Closed-form bounds for a C₂₄H₁₈ hydrocarbon with four hexagons in the Hubbard model

The molecule is C₂₄H₁₈, with the SMILES C(=Cc1ccccc1-c1cccc2ccccc12)c1ccccc1. Its 24 carbons, numbered in that order, have one π orbital each, and the 27 bonds are 1–2–…–18, 19–20–21–22–23–24, 1–19, 3–8, 9–18, 13–18 and 19–24. The Hamiltonian is H = −t Σ hᵢⱼ + U Σ nᵢ↑nᵢ↓, where hᵢⱼ = Σσ (c†ᵢσ cⱼσ + h.c.) hops along a bond. Here t = 1 and U = 2, so energies are in units of t.

We bracket E₀, the lowest energy of this finite lattice model with 24 π electrons, from the bond graph and its spectrum. Working figures are rounded, while bounds come from interval arithmetic.

Bounds are rounded outwards (lower ones down, upper ones up), and working figures to the nearest. Gaps and percentages come from the printed bounds.

The graph is bipartite, with the 12 atoms 1, 3, 5, 7, 9, 11, 13, 15, 17, 20, 22 and 24 on one sublattice and 12 on the other, so by Lieb's theorem the ground state has spin 0. Its adjacency matrix A has no zero eigenvalues, and the eigenvalues are ±x, where y = x² solves y¹² − 27y¹¹ + 315y¹⁰ − … + 144 = 0. So x = 2.44045, 2.19545, 2.08237, 1.64996, 1.50608, 1.41421, 1.14973, 1 (three times), 0.63003 and 0.42251. Dropping the repulsion gives E₀ ≥ −2Σx ≥ −32.982.

At half filling the repulsion equals Σ(nᵢ − 1)². Give each atom all of its repulsion and half of each hop. Its d neighbours act as one orbital with hopping √d/2, so that star's lowest energy is 0.5 − √(0.25 + d). With 18 of degree 2 and six of degree 3, E₀ ≥ −18×1.0000 − 6×1.3028 = −25.8168.

Langer and Mattis's bound splits H − 12 by spin, into two copies of Tσ + 0.5Σsᵢ(nᵢσ − ½), where Tσ is one spin's hopping and sᵢ = 2nᵢ,−σ − 1 = ±1 is conserved. With s the diagonal matrix of those signs, each is at least −½tr√(A² + 0.25 − 0.5(As + sA)). Changing sign on one sublattice reverses only the last term, so by concavity it can be dropped:
E₀ ≥ 12 − tr√(A² + 0.25) ≈ 12 − 2(2.4911 + 2.2517 + 2.1416 + 1.7241 + 1.5869 + 1.5000 + 1.2537 + 3×1.1180 + 0.8043 + 0.6546) = −23.5240, and the certified bound is E₀ ≥ −23.525.

Counting closed walks avoids the eigenvalues. From tr A² = 54, Jensen's inequality gives E₀ ≥ 12 − 24√(9/4 + 0.25) ≥ −25.948. The graph has 27 bonds, 36 two-bond paths, 49 three-bond paths, six three-armed stars and four 6-cycles, so tr A⁴ = 2×27 + 4×36 = 198 and tr A⁶ = 2×27 + 12×36 + 6×49 + 12×6 + 12×4 = 900. The Gauss rule with these moments of y = x² has nodes at the roots of 17y² − 101y + 87, 1.0453 and 4.8959, with weights 16.4913 and 7.5087. It can only overestimate √(y + 0.25), whose fourth derivative is negative, so E₀ ≥ −23.803, which recovers 89% of the 2.423 that Jensen lost.

From above, the free determinant has double occupancy 1/4 on each atom, so E₀ ≤ 12 − 2Σx ≤ −20.981.

The free determinant Φ can also be mixed with Σ(nᵢ↑ − ½)(nᵢ↓ − ½)Φ. Φ's bond orders pᵢⱼ = (sign A)ᵢⱼ run from 0.402 on 8–9 to 0.811 on 1–2. Before rounding, they have Σp⁴ = 4.3736 over all pairs and Σp³ = 6.5703 over bonds. By Wick's theorem the new state has norm² v = (24 + 2×4.3736)/16 = 2.0467, and lies (32.9816 + 2×6.5703)/(4v) = 5.6337 above Φ. This two-state mixture has about −20.9816 + 2.81685 − √(2.81685² + 4v), and gives E₀ ≤ −22.179.

With the two-state mixture, −23.525 ≤ E₀ ≤ −22.179, a gap of 6.1% of that state's binding energy from separate atoms. Redoing the closed-form constructions at other U gives:

U | E₀ ≥ | ≤ free determinant | ≤ two-state mixture | gap to the best of these
0.25 | −31.526 | −31.481 | −31.504 | 0.070%
0.5 | −30.155 | −29.981 | −30.070 | 0.28%
1 | −27.659 | −26.981 | −27.324 | 1.2%
3 | −20.291 | −14.981 | −17.298 | 17%
4 | −17.727 | −8.981 | −12.542 | 41%